Pair creation of bosons on a tree of five sites

The a are boson annihilation operators. Enclose the lowest eigenvalue E₀ of
  (a) H = 4a₁†a₁ + 4a₂†a₂ + 4a₃†a₃ + 4a₄†a₄ + 4a₅†a₅ + (a₁a₂ + a₂a₃ + a₂a₄ + a₄a₅ + h.c.)
  (b) H = 6a₁†a₁ + 7a₂†a₂ + 6a₃†a₃ + 7a₄†a₄ + 7a₅†a₅ + (a₁a₂ + a₂a₃ + a₂a₄ + a₄a₅ + h.c.)
  (c) H = 6a₁†a₁ + 6a₂†a₂ + 6a₃†a₃ + 6a₄†a₄ + 6a₅†a₅ + (2a₁a₂ + 2a₂a₃ + 3a₂a₄ + 2a₄a₅ + h.c.)
  (d) H = 9a₁†a₁ + 9a₂†a₂ + 9a₃†a₃ + 5a₄†a₄ + 5a₅†a₅ + (2a₁a₂ + 2a₂a₃ + 2a₂a₄ + 3a₄a₅ + h.c.)

Bounds are rounded outwards (lower ones down, upper ones up). Percentages come from the rounded numbers as printed.

(a) Write |A|² for A†A, and share each pair term between the squares of its two sites:
  |6a₁ + a₂†|² = 1 + 36a₁†a₁ + a₂†a₂ + (6a₁a₂ + h.c.)
  |a₁† + 6a₂ + a₃† + a₄†|² = 3 + a₁†a₁ + 36a₂†a₂ + a₃†a₃ + a₄†a₄ + (6a₁a₂ + a₃†a₁ + a₄†a₁ + 6a₂a₃ + 6a₂a₄ + a₄†a₃ + h.c.)
  |a₂† + 6a₃|² = 1 + a₂†a₂ + 36a₃†a₃ + (6a₂a₃ + h.c.)
  |a₂† + 6a₄ + a₅†|² = 2 + a₂†a₂ + 36a₄†a₄ + a₅†a₅ + (6a₂a₄ + a₅†a₂ + 6a₄a₅ + h.c.)
  |a₄† + 6a₅|² = 1 + a₄†a₄ + 36a₅†a₅ + (6a₄a₅ + h.c.)
Subtracting these from H with weights 1/12, 1/12, 1/12, 1/12, 1/12 leaves R, where
  12R = −8 + 11a₁†a₁ + 9a₂†a₂ + 11a₃†a₃ + 10a₄†a₄ + 11a₅†a₅ − (a₃†a₁ + a₄†a₁ + a₅†a₂ + a₄†a₃ + h.c.).
Its quadratic part is diagonally dominant, hence nonnegative, so E₀ ≥ −2/3 ≥ −0.6667.

For an upper bound, take (8 − a₁†a₂† − a₂†a₃† − a₂†a₄† − a₄†a₅†)|0⟩. With amplitudes v₀ and vᵢⱼ, pair couplings g and frequencies ω, the energy is 2v₀Σ gᵢⱼvᵢⱼ + Σ (ωᵢ + ωⱼ)vᵢⱼ² over the squared norm. So ⟨H⟩ = [16·(−4) + 8 + 8 + 8 + 8]/68 = −8/17 ≤ −0.4705.

Hence −0.6667 ≤ E₀ ≤ −0.4705, a gap of 42% of the trial energy's depth below the vacuum (at 0). Numerically (uncertified) E₀ ≈ −0.5263, so the lower bound has 72% of the slack.

(b) Take
  |10a₁ + a₂†|² = 1 + 100a₁†a₁ + a₂†a₂ + (10a₁a₂ + h.c.)
  |a₁† + 12a₂ + a₃† + a₄†|² = 3 + a₁†a₁ + 144a₂†a₂ + a₃†a₃ + a₄†a₄ + (12a₁a₂ + a₃†a₁ + a₄†a₁ + 12a₂a₃ + 12a₂a₄ + a₄†a₃ + h.c.)
  |a₂† + 10a₃|² = 1 + a₂†a₂ + 100a₃†a₃ + (10a₂a₃ + h.c.)
  |a₂† + 12a₄ + a₅†|² = 2 + a₂†a₂ + 144a₄†a₄ + a₅†a₅ + (12a₂a₄ + a₅†a₂ + 12a₄a₅ + h.c.)
  |a₄† + 12a₅|² = 1 + a₄†a₄ + 144a₅†a₅ + (12a₄a₅ + h.c.)
Subtracting these from H with weights 1/20, 1/24, 1/20, 1/24, 1/24 leaves R, where
  120R = −42 + 115a₁†a₁ + 103a₂†a₂ + 115a₃†a₃ + 110a₄†a₄ + 115a₅†a₅ − (5a₃†a₁ + 5a₄†a₁ + 5a₅†a₂ + 5a₄†a₃ + h.c.).
Its quadratic part is diagonally dominant, hence nonnegative, so E₀ ≥ −0.35.

For an upper bound, take (13 − a₁†a₂† − a₂†a₃† − a₂†a₄† − a₄†a₅†)|0⟩. So ⟨H⟩ = [26·(−4) + 13 + 13 + 14 + 14]/173 = −50/173 ≤ −0.2890.

Hence −0.35 ≤ E₀ ≤ −0.2890, a gap of 21% of the trial energy's depth below the vacuum (at 0). Numerically E₀ ≈ −0.3018, so the lower bound has 79% of the slack.

(c) Take
  |5a₁ + a₂†|² = 1 + 25a₁†a₁ + a₂†a₂ + (5a₁a₂ + h.c.)
  |2a₁† + 10a₂ + 2a₃† + 3a₄†|² = 17 + 4a₁†a₁ + 100a₂†a₂ + 4a₃†a₃ + 9a₄†a₄ + (20a₁a₂ + 4a₃†a₁ + 6a₄†a₁ + 20a₂a₃ + 30a₂a₄ + 6a₄†a₃ + h.c.)
  |a₂† + 5a₃|² = 1 + a₂†a₂ + 25a₃†a₃ + (5a₂a₃ + h.c.)
  |3a₂† + 10a₄ + 2a₅†|² = 13 + 9a₂†a₂ + 100a₄†a₄ + 4a₅†a₅ + (30a₂a₄ + 6a₅†a₂ + 20a₄a₅ + h.c.)
  |a₄† + 5a₅|² = 1 + a₄†a₄ + 25a₅†a₅ + (5a₄a₅ + h.c.)
Subtracting these from H with weights 1/5, 1/20, 1/5, 1/20, 1/5 leaves R, where
  20R = −42 + 16a₁†a₁ + 3a₂†a₂ + 16a₃†a₃ + 7a₄†a₄ + 16a₅†a₅ − (4a₃†a₁ + 6a₄†a₁ + 6a₅†a₂ + 6a₄†a₃ + h.c.).
The quadratic part of 20R is 3|a₂ − 2a₅|² + 4|a₅|² + (1/7)|−6a₁ − 6a₃ + 7a₄|² + (4/133)|19a₁ − 16a₃|² + (60/19)|a₃|², so E₀ ≥ −21/10 = −2.1.

For an upper bound, take (13 − 2a₁†a₂† − 2a₂†a₃† − 3a₂†a₄† − 2a₄†a₅†)|0⟩. So ⟨H⟩ = [26·(−21) + 12·4 + 12·4 + 12·9 + 12·4]/190 = −147/95 ≤ −1.5473.

Hence −2.1 ≤ E₀ ≤ −1.5473, a gap of 36% of the trial energy's depth below the vacuum (at 0). Numerically E₀ ≈ −2.0585, so the upper bound has 92% of the slack.

(d) Take
  |8a₁ + a₂†|² = 1 + 64a₁†a₁ + a₂†a₂ + (8a₁a₂ + h.c.)
  |2a₁† + 16a₂ + 2a₃† + 3a₄†|² = 17 + 4a₁†a₁ + 256a₂†a₂ + 4a₃†a₃ + 9a₄†a₄ + (32a₁a₂ + 4a₃†a₁ + 6a₄†a₁ + 32a₂a₃ + 48a₂a₄ + 6a₄†a₃ + h.c.)
  |a₂† + 8a₃|² = 1 + a₂†a₂ + 64a₃†a₃ + (8a₂a₃ + h.c.)
  |a₂† + 8a₄ + 3a₅†|² = 10 + a₂†a₂ + 64a₄†a₄ + 9a₅†a₅ + (8a₂a₄ + 3a₅†a₂ + 24a₄a₅ + h.c.)
  |3a₄† + 8a₅|² = 9 + 9a₄†a₄ + 64a₅†a₅ + (24a₄a₅ + h.c.)
Subtracting these from H with weights 1/8, 1/32, 1/8, 1/16, 1/16 leaves R, where
  32R = −63 + 28a₁†a₁ + 22a₂†a₂ + 28a₃†a₃ + 5a₄†a₄ + 14a₅†a₅ − (4a₃†a₁ + 6a₄†a₁ + 6a₅†a₂ + 6a₄†a₃ + h.c.).
The quadratic part of 32R is (2/7)|−3a₂ + 7a₅|² + (136/7)|a₂|² + (1/5)|−6a₁ − 6a₃ + 5a₄|² + (8/65)|13a₁ − 7a₃|² + (192/13)|a₃|², so E₀ ≥ −63/32 ≥ −1.9688.

For an upper bound, take (8 − a₁†a₂† − a₂†a₃† − a₂†a₄† − 2a₄†a₅†)|0⟩. So ⟨H⟩ = [16·(−12) + 18 + 18 + 14 + 10·4]/71 = −102/71 ≤ −1.4366.

Hence −1.9688 ≤ E₀ ≤ −1.4366, a gap of 37% of the trial energy's depth below the vacuum (at 0). Numerically E₀ ≈ −1.8395, so the upper bound has 76% of the slack.